Bottom of the lowest band, from local energies, in a base-centred orthorhombic lattice with space group Cmcm

A particle in the infinite continuum has H = −∇² + V, where

V = −0.8 C₁ + C₂
C₁ = cos x cos y
C₂ = cos x sin y sin z

The coordinates are the phases bᵢ·r of the conventional cell's reciprocal basis, so ∇² = ∂x² + 1.5∂y² + 0.5∂z², with energies in units of ħ²b₁²/2m. Reciprocal vectors G = (h, j, l) have integer entries with h + j even, and |G|² = h² + 1.5j² + 0.5l². Bound the least energy E₀, which is measured from V's mean.

Bounds are rounded outwards (lower ones down, upper ones up). Percentages come from the printed numbers.

Term by term V ≥ −(0.8×1 + 1×1) = −1.8, and subdividing the cell proves V ≥ v = −1.29. To improve on E₀ ≥ −1.29, write H = (∇ + ∇S)†·(∇ + ∇S) + ε, with S real and periodic. Here ε = V + ∇²S − |∇S|² is the local energy of exp(−S). The first term is nonnegative and annihilates exp(−S), so min ε ≤ E₀ ≤ max ε (Barta).

Build S from C₁ and C₂. Each symmetrized wave C below has −∇²C = tC, so its coefficient in ∇Cᵢ·∇Cⱼ is that in CᵢCⱼ times (tᵢ + tⱼ − t)/2.

wave | t | size at most
C₁ | 2.5 | 1
C₂ | 3 | 1
C₃ = cos 2z | 2 | 1
C₄ = cos 2x | 4 | 1
C₅ = cos 2x cos 2z | 6 | 1
C₆ = cos 2y | 6 | 1
C₇ = sin 2y sin z | 6.5 | 1
C₈ = cos 2y cos 2z | 8 | 1
C₉ = cos 2x cos 2y | 10 | 1
C₁₀ = cos 2x sin 2y sin z | 10.5 | 1
C₁₁ = cos 2x cos 2y cos 2z | 12 | 1

C₁² = 1/4 + (1/4) C₄ + (1/4) C₆ + (1/4) C₉, so |∇C₁|² = 5/8 + (1/8) C₄ − (1/8) C₆ − (5/8) C₉
C₁C₂ = (1/4) C₇ + (1/4) C₁₀, so ∇C₁·∇C₂ = −(1/8) C₇ − (5/8) C₁₀
C₂² = 1/8 − (1/8) C₃ + (1/8) C₄ − (1/8) C₅ − (1/8) C₆ + (1/8) C₈ − (1/8) C₉ + (1/8) C₁₁, so |∇C₂|² = 3/8 − (1/4) C₃ + (1/8) C₄ − (1/8) C₈ + (1/4) C₉ − (3/8) C₁₁

For S = s₁C₁ + s₂C₂, ε has mean −0.625 s₁² − 0.375 s₂², and its terms include C₁ times −0.8 − 2.5 s₁ and C₂ times 1 − 3 s₂.

The coefficients −0.32 and 1/3 would make ∇²S cancel V. Tuned for a term-by-term estimate, S = −0.32 C₁ + 0.33 C₂ gives
ε = −0.1048375 + 0.01 C₂ + 0.027225 C₃ − 0.0264125 C₄ + 0.0128 C₆ − 0.0264 C₇ + 0.0136125 C₈ + 0.036775 C₉ − 0.132 C₁₀ + 0.0408375 C₁₁.
The waves add up to at most 0.3261 in size, so E₀ ≥ −0.431.

Tuned for the true minimum, S = −0.27 C₁ + 0.29 C₂ gives
ε = −0.0771 − 0.125 C₁ + 0.13 C₂ + 0.021025 C₃ − 0.019625 C₄ + 0.0091125 C₆ − 0.019575 C₇ + 0.0105125 C₈ + 0.0245375 C₉ − 0.097875 C₁₀ + 0.0315375 C₁₁.
At (0, 0, π/2), ε ≈ −0.251, and subdivision proves −0.273 ≤ ε ≤ 0.19 everywhere.

Since min ε is concave in S, it can be maximized numerically, and then proved by subdivision. The listed waves join S in order of their terms' sizes in the last ε above. The shortfall is measured from the upper end of −0.104619 ≤ E₀ ≤ −0.104618, which Ritz's method and a Schur complement give in 679 fully symmetric functions (the ground state is positive, so it has that symmetry).

waves in S | rounded coefficients of C₁, C₂ | E₀ ≥ | relative shortfall | time
C₁ and C₂ | −0.27, 0.29 | −0.271 | 159% | 52 ms
+ C₁₀, C₁₁ | −0.31, 0.32 | −0.178 | 70% | 0.2 s
+ C₃, C₄, C₉ | −0.31, 0.33 | −0.136 | 30% | 0.5 s
+ C₅, C₆, C₇, C₈ | −0.31, 0.33 | −0.120 | 15% | 3.4 s
+ 11 more from the previous row's ε | −0.32, 0.33 | −0.1065 | 1.8% | 0.7 s
+ 22 more from the previous row's ε | −0.32, 0.33 | −0.10490 | 0.27% | 1.6 s

Second-order perturbation theory gives −0.8²×(1/4)/2.5 − 1²×(1/8)/3 ≈ −0.1057, which is provably too low, by about 1.0% of |E₀|.

Scale V by λ, and compare the first row's bound and relative shortfall with those of the Schur complement on the 4 functions of least t, which lowers λV among the rest to a floor proved afresh for each λ. Barta's bounds use the unrounded coefficients.

λ | E₀ at most | floor of λV | rounded coefficients in S | Barta | Schur
0.25 | −0.00660002 | −0.321 | −0.079, 0.082 | −0.01973 (199%) | −0.00660073 (0.011%)
1 | −0.104618 | −1.29 | −0.27, 0.29 | −0.271 (159%) | −0.10546 (0.80%)
4 | −1.47 | −5.13 | −0.70, 0.79 | −2.39 (63%) | −2.30 (56%)
16 | −12.1 | −20.5 | −1.5, 1.8 | −14.2 (17%) | −20.3 (68%)

Barta's bound is the higher only at λ = 16.